16 spin-polarized electrons on Haldane's sphere at 2l = 20 with Coulomb repulsion

N = 16 spin-polarized electrons share the 21 orbitals of one Landau level on a sphere, a finite shell with l = 10. That is the value 2l = (5/4) N of the conjugate Laughlin ν = 4/5 state. With n_m the number of pairs of angular momentum 2l − m (m odd), and Haldane's pseudopotentials V_m as coefficients,
H = 0.4694 n₁ + 0.3009 n₃ + 0.2434 n₅ + 0.2132 n₇ + 0.1945 n₉ + 0.1821 n₁₁ + 0.1737 n₁₃ + 0.1679 n₁₅ + 0.1643 n₁₇ + 0.1623 n₁₉.
These are the rounded values for 1/r (in units of e²/εℓ) in the n = 0 Landau level, with r the chord in magnetic lengths ℓ and radius √10. There is no neutralizing background. Bound the ground-state energy E.

Bounds are rounded outwards (lower ones down, upper ones up), and the certificate's constant down. Gaps come from the printed numbers, and the shares of the excess are rounded to sum to 100%.

The 10 numbers n_m ≥ 0 sum to 120. Spread evenly over the pair states they give 32.0930, the mean energy of all 20,349 states. The occupations 011111111000111111110 of the L_z orbitals give E ≤ 31.6869. An unrestricted determinant (0.1 s) gives E ≤ 31.6135. The best vector in 649 occupation states (0.1 s) gives E ≤ 31.5457. Gaps to the best upper bound are given as shares of the 0.5473 gained below that mean.

Minimizing ⟨H⟩ over mean n_m, under conditions that every state obeys, bounds E from below. The rank-k density multipole has the square G_k = 16 + 2 Σ R_k(m) n_m ≥ 0, where the 6j symbol in R_k(m) = 21(−1)^m{10 10 20−m; 10 10 k} makes it a polynomial in x = (20 − m)(21 − m)/220 − 1: R₁ = x, R₂ = (660 x² + 3 x − 220)/437. The five holes form h_m = n_m − (11/21) w_m ≥ 0 pairs in a channel of w_m states, so n₁ ≥ 143/7, n₃ ≥ 55/3, n₅ ≥ 341/21 and so on.
With G₁ alone, the minimum 27.0419 has n₅ ≈ 48.28 and n₇ ≈ 71.72, where R₁ ≈ 0.091, −0.173 and G₁ = 0. Dually, with rounded multipliers, every V_m ≥ 0.2329 + 0.1146 R₁, and Σ R_k n_m ≥ −8, so E ≥ 120·0.2329 − 8·0.1146 ≥ 27.0312.
With G₁ and G₂ alone, the minimum 29.2033 has n₃ ≈ 40.36, n₅ ≈ 50.97 and n₁₉ ≈ 28.67, where R₂ ≈ −0.270, −0.490, 0.973 and G₁ = G₂ = 0. Dually, again with rounded multipliers, every V_m ≥ 0.2571 + 0.1506 R₁ + 0.0559 R₂, so E ≥ 120·0.2571 − 8·0.2065 ≥ 29.2000.
With G₁, …, G₃ alone, the minimum 30.5394 has n₁ ≈ 7.44, n₃ ≈ 55.98, n₁₁ ≈ 44.50 and n₁₃ ≈ 12.08, where R₃ ≈ −0.113, −0.449, 0.379, 0.092 and G₁ = G₂ = G₃ = 0.
With G₁, …, G₄ alone, the minimum 31.0226 has n₁ ≈ 13.44, n₃ ≈ 41.86, n₉ ≈ 45.38, n₁₁ ≈ 7.90 and n₁₉ ≈ 11.42, where R₄ ≈ −0.383, −0.134, −0.098, −0.402, 0.909 and G₁ = G₂ = G₃ = G₄ = 0.
Each row gives the bound, and the multipole that its minimum violates most, both from unrounded n_m.
conditions | E ≥ | gap | worst multipole | time
G_k, k ≤ 1 | 27.0419 | 823% | G₂ = −97 | <1 ms
G_k, k ≤ 2 | 29.2033 | 428% | G₃ = −90 | <1 ms
G_k, k ≤ 3 | 30.5394 | 184% | G₄ = −50 | <1 ms
G_k, k ≤ 4 | 31.0226 | 96% | G₁₁ = −28 | 1 ms
G_k, k ≤ 5 | 31.0940 | 83% | G₈ = −31 | 1 ms
G_k, k ≤ 6 | 31.0940 | 83% | G₈ = −31 | 2 ms
G_k, k ≤ 8 | 31.1001 | 81% | G₉ = −32 | 2 ms
G_k, k ≤ 10 | 31.1408 | 74% | G₁₁ = −12 | 3 ms
G_k, k ≤ 12 | 31.1915 | 65% | all ≥ 0 | 4 ms
all G_k, holes | 31.5266 | 3.5% | all ≥ 0 | 10 ms
Onsager's choice, subtracting the potential's own multipole expansion, gives 30.1359 (gap 258%).

A rounded certificate for the full linear program subtracts
0.05767 G₁ + 0.0155 G₂ + 0.00078 G₅ + 0.12915 h₁ + 0.01599 h₃ + 0.00152 h₉ + 0.00169 h₁₁ + 0.00099 h₁₃ + 0.00019 h₁₅
from H, leaving the constant 1.7923052 and pair energies ≥ 0.2477787. So E ≥ 120·0.2477787 + 1.7923052 ≥ 31.5257. The best trial state's excess of 0.0200 over that sits, by unrounded values, in G₂ (56%), G₅ (20%), h₉ (9%) and h₁₁ (6%), with the other 9% in smaller terms. The unrounded certificate, which isn't printed, proves the stronger 31.5266.

For cubic O, O†O + OO† has no three-body part, so it constrains the n_m too. Its positivity for O = a†a†a† (T1: 25 blocks up to 4×4, 50 ms) leaves the bound as it is. Adding O = a†a†a (T2: 29 blocks up to 10×10, 0.1 s) gives 31.5387 (gap 1.3%). In all, 31.5387 ≤ E ≤ 31.5457, with the lower bound from the run with T2, whose own certificate isn't printed.

The mean n_m at each optimum, and the structure factor from all the unrounded n_m (uncertified):
m | x | spread evenly | linear program | + T1, T2 | best trial
1 | 0.73 | 22.29 | 20.43 | 20.43 | 20.43
3 | 0.39 | 20.00 | 18.33 | 18.33 | 18.35
5 | 0.09 | 17.71 | 18.02 | 19.66 | 20.25
7 | −0.17 | 15.43 | 20.83 | 17.34 | 16.36
9 | −0.40 | 13.14 | 12.05 | 13.30 | 13.25
11 | −0.59 | 10.86 | 9.95 | 10.41 | 10.69
13 | −0.75 | 8.57 | 7.86 | 8.19 | 8.40
15 | −0.86 | 6.29 | 5.76 | 6.23 | 6.29
17 | −0.95 | 4.00 | 4.09 | 4.20 | 4.15
19 | −0.99 | 1.71 | 2.69 | 1.89 | 1.82
G_k/16 for k = 1, …, 12, linear program: 0, 0, 0.31, 0.78, 0, 0.22, 0.38, 0.53, 0.11, 0.26, 0.42, 0.46.
+ T1, T2: 0.00, 0.02, 0.34, 0.59, 0.23, 0.20, 0.30, 0.37, 0.36, 0.34, 0.30, 0.25.
Best trial: 0.00, 0.05, 0.32, 0.54, 0.31, 0.20, 0.24, 0.36, 0.41, 0.36, 0.27, 0.20.

Adding ⟨H⟩ ≤ 31.5458 (just above the upper bound) and extremizing each quantity proves that every ground state has 20.42 ≤ ⟨n₁⟩ ≤ 20.49, 18.33 ≤ ⟨n₃⟩ ≤ 18.74, 6.30 ≤ ⟨G₄⟩ ≤ 11.96 and G₁ ≤ 0.126. As L(L + 1) = 110 G₁, its angular momentum is L ≤ 3, out of a possible 40.